Borromean windows of AAABB and its parts, in Yukawa wells

Particles move in the three-dimensional continuum at zero total momentum, with H = Σkᵢpᵢ² + gΣxᵢⱼ v(rᵢⱼ), p = −i∇ and v(r) = −exp(−r)/r. Here k = ħ²/2m is 1 for A and 1/10 for B, and x is 1.8 for AA, 1 for AB and 0.15 for BB. Like particles are bosons. For AAA, AAB, ABB, AAAB, AABB and AAABB, numbered as written, bound the critical g above which H has negative spectrum. Which can be bound while none of their parts is?

Bounds are rounded outwards (lower ones down, upper ones up), which can only narrow a proved window. The table's ratios come from the printed bounds, and are also rounded outwards.

Counting nodes at zero energy shows that p² + gv first binds at g₀ ∈ [1.6798, 1.6799]. So a pair binds at g₀(kᵢ + kⱼ)/x, which is in [1.866, 1.867] for AA, [1.847, 1.848] for AB and [2.239, 2.240] for BB.
If the kinetic energy T is at least Σaᵢⱼpᵢⱼ², with each pᵢⱼ conjugate to rᵢⱼ, then H ≥ 0 for g ≤ g₀ min(a/x). The naive shares (kᵢ + kⱼ)/(number of bodies − 1) drop each pair's overall motion, and Hall and Post's (kᵢ + kⱼ)(mᵢ + mⱼ)/Σm do not. Better still, take a simplex with squared edges Dᵢⱼ, put (Dⱼₗ − Dᵢₗ)/2Dᵢⱼ of each spectator's pₗ into pᵢⱼ, match T whenever pᵢ = −pⱼ and the rest vanish, and tune D until a is nearly proportional to x. Shares and their equations are exact rationals, used unrounded, and decimals of a/x are rounded down. In the other direction, a trial state has negative energy above g = ⟨T⟩/⟨−Σxv⟩.

AAA. For AA, the naive a/x = 5/9 gives 0.933, and Hall and Post's 20/27 gives 1.244. A Gaussian with ⟨r²⟩ ≈ 4.05 has ⟨T⟩ ≤ 2.224 and ⟨Σxv⟩ ≤ −1.107, so its energy is negative from g = 2.010.

AAB. For AA and AB, the naive a/x = (5/9, 11/20) gives 0.923, and Hall and Post's (5/27, 1.008) gives only 0.311. Edges D₁₂ = 24 and D₁₃ = 17 give p₁₂ = (p₁ − p₂)/2 and p₁₃ = (p₁ − p₃)/2 − (7/34)p₂. Matching needs
a₁₂ + (288/289) a₁₃ = 2
(1/4) a₁₂ + (314/289) a₁₃ = 11/10
so T = (778/605) p₁₂² + (867/1210) (p₁₃² + p₂₃²). Now a/x ≥ (0.7144, 0.7165), and nothing binds up to 1.200. A Gaussian with ⟨r²⟩ ≈ (4.92, 3.56) has ⟨T⟩ ≤ 1.495 and ⟨Σxv⟩ ≤ −0.7687, so its energy is negative from g = 1.945.

ABB. For AB and BB, the naive a/x = (11/20, 2/3) gives 0.923, and Hall and Post's (0.5761, 1.269) gives 0.967. Edges D₁₂ = 21 and D₂₃ = 11 give p₁₂ = (p₁ − p₂)/2 − (5/21)p₃ and p₂₃ = (p₂ − p₃)/2. Matching needs
1.5448 a₁₂ + (1/4) a₂₃ ≈ 1.1
0.1372 a₁₂ + a₂₃ ≈ 0.2
so T ≈ 0.6951 (p₁₂² + p₁₃²) + 0.1046 p₂₃². Now a/x ≥ (0.6951, 0.6975), and nothing binds up to 1.167. A Gaussian with ⟨r²⟩ ≈ (4.33, 2.38) has ⟨T⟩ ≤ 0.8211 and ⟨Σxv⟩ ≤ −0.4341, so its energy is negative from g = 1.892.

AAAB. For AA and AB, the naive a/x = (10/27, 11/30) gives 0.615, and Hall and Post's (0.1709, 0.9307) gives only 0.287. Edges D₁₂ = 36 and D₁₄ = 25 give p₁₂ = (p₁ − p₂)/2 and p₁₄ = (p₁ − p₄)/2 − (11/50)(p₂ + p₃). Matching needs
(3/2) a₁₂ + (648/625) a₁₄ = 2
(1/2) a₁₂ + (723/625) a₁₄ = 11/10
so T = (188/195) (p₁₂² + p₁₃² + p₂₃²) + (125/234) (p₁₄² + p₂₄² + p₃₄²). Now a/x ≥ (0.5356, 0.5341), and nothing binds up to 0.897. A Gaussian with ⟨r²⟩ ≈ (4.71, 3.33) has ⟨T⟩ ≤ 2.467 and ⟨Σxv⟩ ≤ −1.696, so its energy is negative from g = 1.455.

AABB. For AA, AB and BB, the naive a/x = (10/27, 11/30, 4/9) gives 0.615, and Hall and Post's (0.1010, 11/20, 40/33) gives only 0.169. Edges D₁₂ = 62, D₁₃ = 43 and D₃₄ = 21 give p₁₂ = (p₁ − p₂)/2, p₁₃ = (p₁ − p₃)/2 − (19/86)p₂ − (11/43)p₄ and p₃₄ = (p₃ − p₄)/2. Matching needs
a₁₂ + 2.0790 a₁₃ ≈ 2
(1/4) a₁₂ + 1.6504 a₁₃ + (1/4) a₃₄ ≈ 1.1
0.2385 a₁₃ + a₃₄ ≈ 0.2
so T ≈ 0.9324 p₁₂² + 0.5135 (p₁₃² + p₁₄² + p₂₃² + p₂₄²) + 0.07752 p₃₄². Now a/x ≥ (0.5179, 0.5135, 0.5167), and nothing binds up to 0.862. A Gaussian with ⟨r²⟩ ≈ (5.47, 3.86, 1.97) has ⟨T⟩ ≤ 1.671 and ⟨Σxv⟩ ≤ −1.192, so its energy is negative from g = 1.402.

AAABB. For AA, AB and BB, the naive a/x = (5/18, 11/40, 1/3) gives 0.461, and Hall and Post's (0.09661, 0.5260, 1.159) gives only 0.162. Edges D₁₂ = 136, D₁₄ = 93 and D₄₅ = 44 give p₁₂ = (p₁ − p₂)/2, p₁₄ = (p₁ − p₄)/2 − (43/186)(p₂ + p₃) − (49/186)p₅ and p₄₅ = (p₄ − p₅)/2. Matching needs
(3/2) a₁₂ + 2.1385 a₁₄ ≈ 2
(1/2) a₁₂ + 1.7294 a₁₄ + (1/4) a₄₅ ≈ 1.1
0.3358 a₁₄ + a₄₅ ≈ 0.2
so T ≈ 0.7474 (p₁₂² + p₁₃² + p₂₃²) + 0.4110 (p₁₄² + p₁₅² + p₂₄² + p₂₅² + p₃₄² + p₃₅²) + 0.062 p₄₅². Now a/x ≥ (0.4152, 0.4110, 0.4133), and nothing binds up to 0.690. A Gaussian with ⟨r²⟩ ≈ (5.18, 3.60, 1.78) has ⟨T⟩ ≤ 2.597 and ⟨Σxv⟩ ≤ −2.311, so its energy is negative from g = 1.124.

Sums of correlated Gaussians (their number and time in brackets) give upper bounds. The last column is the critical g relative to the g at which one of the cluster's pairs first binds, so it is at most 1.
cluster | critical g ≥ | ≤, small basis | ≤, large basis | ratio
AAA | 1.244 | 1.518 (8, 0.3 s) | 1.512 (32, 3.3 s) | [0.666, 0.811]
AAB | 1.200 | 1.488 (8, 0.2 s) | 1.468 (32, 1.0 s) | [0.649, 0.795]
ABB | 1.167 | 1.441 (8, 0.2 s) | 1.426 (32, 1.2 s) | [0.631, 0.773]
AAAB | 0.897 | 1.198 (6, 0.3 s) | 1.179 (28, 5.3 s) | [0.485, 0.639]
AABB | 0.862 | 1.142 (10, 0.4 s) | 1.132 (48, 10 s) | [0.466, 0.613]
AAABB | 0.690 | 0.956 (6, 1 s) | 0.943 (28, 18 s) | [0.373, 0.511]
AAA is bound with no bound part for 1.512 < g ≤ 1.866. AAB is bound with no bound part for 1.468 < g ≤ 1.847. ABB is bound with no bound part for 1.426 < g ≤ 1.847. AAAB is bound with no bound part for 1.179 < g ≤ 1.200. AABB is bound with no bound part for 1.132 < g ≤ 1.167. AAABB has negative spectrum before any pair does, but AABB is only excluded up to 0.862, so which of them binds first is undecided.